Ground-state conditions on ⟨X⟩ for the transverse-field Ising ferromagnet on a modulated diamond lattice, J = (−1, −0.5), h = 3

Spins 1/2 with Pauli matrices X, Y, Z sit on an infinite diamond lattice with a periodic pattern of couplings. Its 3D cell has eight sites (A1 to A4, B, C1 to C3), and B(0,−1,0) is B shifted by (0,−1,0) cells. Each cell's 16 bonds form two symmetry classes:
class 1, J₁ = −1: A1–B, A2–B, A3–B(0,−1,0), A4–B (making four-arm stars)
class 2, J₂ = −0.5: A1–C1, A1–C2(1,0,1), A1–C3(1,0,0), A2–C1(0,0,−1), A2–C2, A2–C3, A3–C1, A3–C2(0,−1,1), A3–C3, A4–C1(0,1,−1), A4–C2(1,0,0), A4–C3(1,1,0) (making a connected net)
H = Σ J ZᵢZⱼ − h Σ Xᵢ counts each bond once, with h = 3. Bound x(C), the mean of ⟨X⟩ over the C sites, from both sides, for every periodic state that has the least energy per site, e.

Bounds and ranges are rounded outwards (lower ends down, upper ends up). Widths and percentages come from the printed numbers.

Let z₁, z₂ be the means of ⟨ZZ⟩ over each class and x(A), x(B), x(C) those of ⟨X⟩ over each letter's sites. Then e = −0.5 z₁ − 0.75 z₂ − 1.5 x(A) − 0.375 x(B) − 1.125 x(C). A ground state is stationary, ⟨[H, O]⟩ = 0 for any local O. It is also stable, ⟨P†[H, P]⟩ ≥ 0, as no local operator P can lower its energy (Bratteli–Kishimoto–Robinson). Both conditions are linear in the state, so they survive averaging over symmetries.

Call C1 site 0 and its neighbours A1, A3, A2(0,0,1), A4(0,−1,1) sites 1 to 4. Then
  [H, Z₀]/2i = 3Y₀
  [H, Y₀]/2i = −3Z₀ + 0.5 X₀Z₁ + 0.5 X₀Z₂ + 0.5 X₀Z₃ + 0.5 X₀Z₄
For P = aZ₀ + ibY₀, stability reads a²(3x(C)) + 2ab(3) + b²(3x(C) + 2z₂) ≥ 0 for all real a and b. So x(C) > 0 and, since |⟨ZZ⟩| ≤ 1, the determinant gives 3x(C)² + 2x(C) ≥ 3. That alone proves x(C) ≥ 0.720.
Stationarity of Y₀Z₁, with equivalent strings merged, is
  0.5 x(C) + 3⟨Y₀Y₁⟩ − 3z₂ + ⟨X₀Z₁Z₂⟩ + 0.5 ⟨X₀Z₁Z₄⟩ = 0.

Any state bounds e from above. These repeat a unit along the given cell vectors, perhaps with commuting or disjoint gates on top, so that interval arithmetic can evaluate them on the infinite lattice.
optimized unit | repeated by | e ≤
eight unentangled spins | (1,0,0) (0,1,0) (0,0,1) | −3 + 10⁻⁶
eight spins with 16 commuting gates exp(−iθSᶻSᶻ), one a bond, in local axes | (1,0,0) (0,1,0) (0,0,1) | −3.0712
one 16-site cluster | (1,1,0) (1,0,1) (0,1,1) | −3.0554
one 16-site cluster joined by four 4-site gates | (1,1,0) (1,0,1) (0,1,1) | −3.0672

The matrix ⟨P†Q⟩ over any list of operators is positive semidefinite in every state. A ground state averaged over symmetries keeps its energy, so entries can be equated under translations and 24 point operations, and many vanish or coincide by spin symmetries and time reversal. Optimizing over the remaining entries, or moments, is a semidefinite program, whose dual certificate is verified in interval arithmetic. Lists are centred on A1, B and C1, with 1 included, and reach is the sum of an operator's sites' distances from the centre, in bonds. This positivity uses X, Y, Z to reach 2 (51+51+51); H's own bond strings to reach 3 (16+16+16); other Pauli strings on bonds to reach 1 (32+32+32); products of spins two steps apart to reach 2 (162+162+162). Stability uses X, Y, Z to reach 1 (15+15+15); bond strings to reach 1 (36+36+36). The equations come from those short products O of two listed operators whose commutator needs no new moment. Each row minimizes and maximizes x(C), and also e where no trial energy is assumed.
row | constraints | moments | equations | x(C) | width, of the possible 2 | e | seconds for x(C)
1 | positivity, and e at most the unentangled state's | 1142 | 0 | 0.866 to 1.000 | 6.7% | ≥ −3.0761 | 4
2 | positivity, and e at most the best trial state's | 1142 | 0 | 0.965 to 0.994 | 1.5% | ≥ −3.0761 | 5
3 | positivity and stationarity, with no trial state | 1142 | 28 | −0.997 to 0.997 | 99.7% | −3.0761 to 3.0761 | 4
4 | row 3, and stability for P on one site | 1142 | 28 | 0.949 to 0.988 | 2.0% | −3.0761 to −3.0031 | 4
5 | row 3, and stability for sums of one-site operators | 1142 | 28 | 0.977 to 0.987 | 0.50% | −3.0761 to −3.0635 | 4
6 | row 5, with bond strings in those sums | 1142 | 28 | 0.982 to 0.987 | 0.25% | −3.0761 to −3.0729 | 6
7 | row 6 without stationarity | 1142 | 0 | 0.981 to 0.987 | 0.30% | −3.0761 to −3.0729 | 5
8 | row 6, and e at most the best trial state's | 1142 | 28 | 0.982 to 0.987 | 0.25% | ≥ −3.0761 | 6
9 | row 8 with longer lists | 3337 | 165 | 0.984 to 0.986 | 0.10% | ≥ −3.0746 | 68

Row 9 takes X, Y, Z to reach 3 (123+123+123); three-spin products to reach 2 (162+162+162) for positivity and X, Y, Z to reach 2 (51+51+51) for stability. The trial energy alone (row 2) leaves a window of 0.029, stability and stationarity alone (row 6) leave 0.005, and together (row 8) they leave 0.005. With no wavefunction at all, the conditions prove e ≤ −3.0729, which beats every trial state here.

The rows' certificates aren't printed. Row 9 gives the best lower bound on e, and row 6 the best upper one. So −3.0746 ≤ e ≤ −3.0729. Quantum Monte Carlo on 1728 sites at temperature 1/10 gives an uncertified −3.0731 ± 0.0007.
The result is 0.984 ≤ x(C) ≤ 0.986, from row 9. The unentangled state has 1.000, which is ruled out, and the best trial state has 0.987, which is ruled out. Row 8 also bounds other symmetry-averaged means:
mean | proved range
z₁ | 0.169 to 0.183
z₂ | 0.082 to 0.096
x(A) | 0.970 to 0.976
ZZ on A1–A2 (2 steps apart) | 0.037 to 0.057
ZZ on A1–A3 (2 steps apart) | −0.002 to 0.036
ZZ on A1–C3 (3 steps apart) | −0.011 to 0.034

At other fields, row 6 needs no trial state to give:
h | x(C) | e | width of e's range, relative to its lower end
1 | 0.489 to 0.937 | −1.4628 to −1.1657 | 20%
2 | 0.894 to 0.972 | −2.1314 to −2.1044 | 1.3%
4 | 0.991 to 0.993 | −4.0558 to −4.0548 | 0.025%
5 | 0.994 to 0.995 | −5.0443 to −5.0438 | 0.0099%
7 | 0.997 to 0.998 | −7.0315 to −7.0312 | 0.0043%